Three polarized electrons on a sphere around a monopole

Three polarized electrons move on a continuous sphere of radius R = 3 bohr, pierced evenly by ten flux quanta (all Landau levels, no Zeeman term). In units of R and ħ²/mR², and with kinetic momenta π, H = Σ½πᵢ² + ΣV over three pairs, with V = 3/r along the chord r. E is the lowest level with L = 0.

Bounds are rounded outwards (lower ones down, upper ones up). Gaps come from the printed numbers.

Shells l = 5, 6, 7, 8, … have energies 2.5, 8.5, 15.5, 23.5, … This symmetry first occurs in the configuration (5)³, and has 1, 1, 1, 1, 1, 1, 1, … multiplets at kinetic energies 7.5, 19.5, 20.5, 26.5, 32.5, 33.5, 34.5, … So r ≤ 2 gives E ≥ 7.5 + 3 × 1.5 = 12.

In Legendre polynomials 1/r = ΣPₖ and r = 4/3 − (4/5)P₁ − (4/21)P₂ − (4/45)P₃ − (4/77)P₄ − … By exchange symmetry and angular momentum J, that state and the first of some other symmetries have these numbers of pairs.
pair | J | ⟨1/r⟩ = ⟨P₀⟩ + ⟨P₁⟩ + … | ⟨r⟩ | L = 0 | L = 2 | L = 3 | L = 5
(5)², antisymmetric | 1 | 1 − 29/36 + 27/52 − 24/91 + 4/39 + … = 1265/2394 | 2750/1449 | 0 | 0 | 0 | 26/55
(5)², antisymmetric | 3 | 1 − 2/3 + 44/169 − 129/8281 − 23/507 + … ≈ 0.553339 | 1.82006 | 0 | 40/33 | 4/11 | 672/715
(5)², antisymmetric | 5 | 1 − 5/12 − 55/676 + 180/1183 − 20/507 + … ≈ 0.608769 | 1.67095 | 3 | 28/39 | 25/13 | 15/26
(5)², antisymmetric | 7 | 1 − 1/18 − 99/338 + 24/1183 + 32/507 + … ≈ 0.729462 | 1.42859 | 0 | 153/143 | 102/143 | 2/143
(5)², antisymmetric | 9 | 1 + 5/12 − 45/676 − 180/1183 − 12/169 + … ≈ 1.10801 | 1.03052 | 0 | 0 | 0 | 285/286
For L = 0, first order is 7.5 + 3 × (1.82631), so E ≤ 12.979. Bazley's V ≥ Π(ΠV⁻¹Π)⁻¹Π, with Π projecting on this configuration, puts 1/⟨r⟩ for ⟨1/r⟩, giving 7.5 + 3 × (1.79539) ≈ 12.886. The untouched levels start at 19.5, so E ≥ 12.886.

Projecting V + c on all products under a kinetic cut leaves the others above cut − 3c. For example 1/(V + 13.5) ≈ 0.0618 − 0.00841P₁ − 0.00633P₂ − 0.00500P₃ − … Against Rayleigh–Ritz there, relative to the Coulomb shift 5.47:
cut | multiplets | c | lower | upper | gap | time
26.5 | 3 | 4.5 | 12.9735 | 12.9749 | 0.026% | 0.098 s
37.5 | 7 | 8.1 | 12.974321 | 12.974414 | 0.0017% | 0.37 s
53.5 | 15 | 13.5 | 12.974378 | 12.974390 | 0.00022% | 1.5 s
At the last cut c = 0 would give 12.974331. Altogether 12.974378 ≤ E ≤ 12.974390. In the trial state's main configurations, the projected (and trial) state has weight 1.000 (1.000) in (5)³, and its pairs average P₁ ≈ −0.419 (−0.419), P₂ ≈ −0.082 (−0.082) and P₃ ≈ 0.157 (0.157).

The same method encloses those other symmetries' lowest levels.
symmetry | first in | first order | lowest level | against E
L = 2 | (5)³ | 7.5 + 3 × (0.67071 + 0.43706 + 0.78047) ≈ 13.165 | [13.14565, 13.14598] | 0.171260 to 0.171602 above
L = 3 | (5)³ | 7.5 + 3 × (0.20121 + 1.17071 + 0.52032) ≈ 13.177 | [13.15779, 13.15792] | 0.183400 to 0.183542 above
L = 5 | (5)³ | 7.5 + 3 × (0.24979 + 0.52006 + 0.35121 + 0.01020 + 1.10414) ≈ 14.206 | [14.0095, 14.0150] | 1.035110 to 1.040622 above